²¹F in the d5/2–s1/2–d3/2 shell model with pairing and quadrupole forces, spin 1/2

²¹F is modelled as one proton and four neutrons outside an inert ¹⁶O core, in the finite basis of the orbits 0d5/2, 1s1/2 and 0d3/2 at ε = 0, 0.9 and 5.1 MeV. They interact only through isovector pairing of time-reversed states, with G = 0.5 MeV (so that a J = 0 pair in one orbit gains (j + ½)G), and the force −0.2 MeV·(r₁r₂/b²)² P₂(cos θ₁₂) between distinct nucleons, for oscillator orbitals of length b. Bound E, the lowest of the 90 levels with spin I = 1/2.

Bounds are rounded outwards (lower ones down, upper ones up). Gaps come from the printed numbers.

Diagonal elements of the interaction V, in MeV:
d5/2–d5/2, J = 0…5: −2.06, −0.37, −0.06, 0.23, 0.28, −0.20
d5/2–s1/2, J = 2, 3: 0.08, −0.40 (T = 0) and −0.08, 0.40 (T = 1)
d5/2–d3/2, J = 1…4: −0.43, 0.15, 0.22, −0.20 (T = 0) and −0.35, −0.04, 0.40, −0.08 (T = 1)
s1/2–s1/2, J = 0, 1: −0.50, 0
s1/2–d3/2, J = 1, 2: −0.40, −0.08 (T = 0) and 0.40, 0.08 (T = 1)
d3/2–d3/2, J = 0…3: −1.49, −0.10, 0.29, −0.10
Between J = 0 pairs in d5/2, s1/2, d3/2, V ≈ [−2.06, −1.56, −1.40; −1.56, −0.50, −1.27; −1.40, −1.27, −1.49].

Average over all determinants of protons (d5/2)¹, neutrons (d5/2)⁴. Pair counts times means of the unrounded V, isospin 0 then 1, are (7/3)·(−0.080) + (23/3)·0.012 for d5/2–d5/2. With Σε = 0, this centroid, taken without regard to spin, is −0.09.

H is the sum over 10 pairs of V + (ε₁ + ε₂)/4, whose lowest eigenvalues, with their (J, T), are at least −3.635 (0, 1), −0.798 (1, 0), −0.679 (3, 0) and −0.510 (2, 1). So E ≥ 10·(−3.635) ≥ −36.35. By Sasaki's bound one pair state holds at most (5 − 1)/2 = 2 pairs, so filling the multiplets gives E ≥ 6·(−3.635) + 4·(−0.798) ≥ −25.01.

Minimizing ⟨H⟩ over two-body density matrices that obey necessary conditions gives a lower bound. Coupled to good angular momentum, the matrix has 63 entries, with ⟨I²⟩ = 3/4 and ⟨T²⟩ ≥ 15/4. D, Q and G require ⟨O†O⟩ ≥ 0 for O = aa, a†a† and a†a, and T1 and T2 require ⟨O†O + OO†⟩ ≥ 0 for a†a†a† and a†a†a, in blocks labelled by the rank and isospin of O. Where a row's optimum clearly violates a block not yet imposed, one is named. The last row gives up isospin averaging, to fix exactly Z = 1 valence proton.
conditions | blocks, largest size | E ≥ | gap | violated eigenvalue | time
D | 10, 5 | −23.85 | 527% | G(1, 0): −1.4 | 40 ms
DQ | 20, 5 | −23.85 | 527% | G(1, 0): −1.4 | 60 ms
DG | 22, 8 | −7.94 | 107% | T2(5/2, 1/2): −0.046 | 90 ms
DQG | 32, 8 | −7.94 | 107% | T2(5/2, 1/2): −0.046 | 0.1 s
+T1 | 45, 22 | −7.94 | 107% | T2(5/2, 1/2): −0.046 | 0.2 s
+T2 | 60, 66 | −6.85 | 78% | – | 1 s
+sharp Z | 64, 130 | −4.86 | 26% | – | 24 s
From above, diagonalization (822 states, 70 ms) gives −3.88. So −4.86 ≤ E ≤ −3.88 MeV, with the lower bound from the +sharp Z row, whose own certificate isn't printed. Gaps to that upper bound are shares of 3.79 MeV, the trial state's gain below the centroid.

In the trial state, the DQG certificate's squares make up its gap of 4.06 MeV (G 69%, D 31%). Of its 12 G blocks, these matter most. Listed, from unrounded values, are the lowest eigenvalue at the DQ optimum, the MeV lost if the block is dropped, its squares' value in the trial state, and the main transitions in its leading square.
block | eigenvalue | loss | value | transitions
(3, 0) | −0.54 | 1.8 | 1.03 | 38% d5/2→d5/2, 36% d3/2→d3/2, 13% d3/2→d5/2
(1, 0) | −1.43 | 0.99 | 1.03 | 57% d3/2→d3/2, 27% d3/2→d5/2, 8% s1/2→s1/2
(5, 0) | −0.19 | 0.38 | 0.28 | 100% d5/2→d5/2
(2, 0) | −0.54 | 0.27 | 0.45 | 62% d3/2→s1/2, 15% s1/2→d5/2, 10% s1/2→d3/2

The orbits' occupations (uncertified), and the number of pairs in the fullest J = 0 isotriplet:
optimum | d5/2 | s1/2 | d3/2 | pairs
DQ | 2.47 | 1.90 | 0.62 | 7.40
DQG | 3.87 | 0.89 | 0.24 | 2.17
+T1 | 3.87 | 0.89 | 0.24 | 2.17
+T2 | 3.99 | 0.80 | 0.21 | 1.95
diagonalization | 3.49 | 1.36 | 0.15 | 1.34

With ⟨H⟩ ≤ −3.88 added, the last rung proves that the lowest state has, on average, 2.83 to 4.78 nucleons in d5/2, 0.11 to 1.95 in s1/2 and 0.00 to 0.71 in d3/2. So d5/2 holds at least 0.22 fewer than the 5 of simple filling.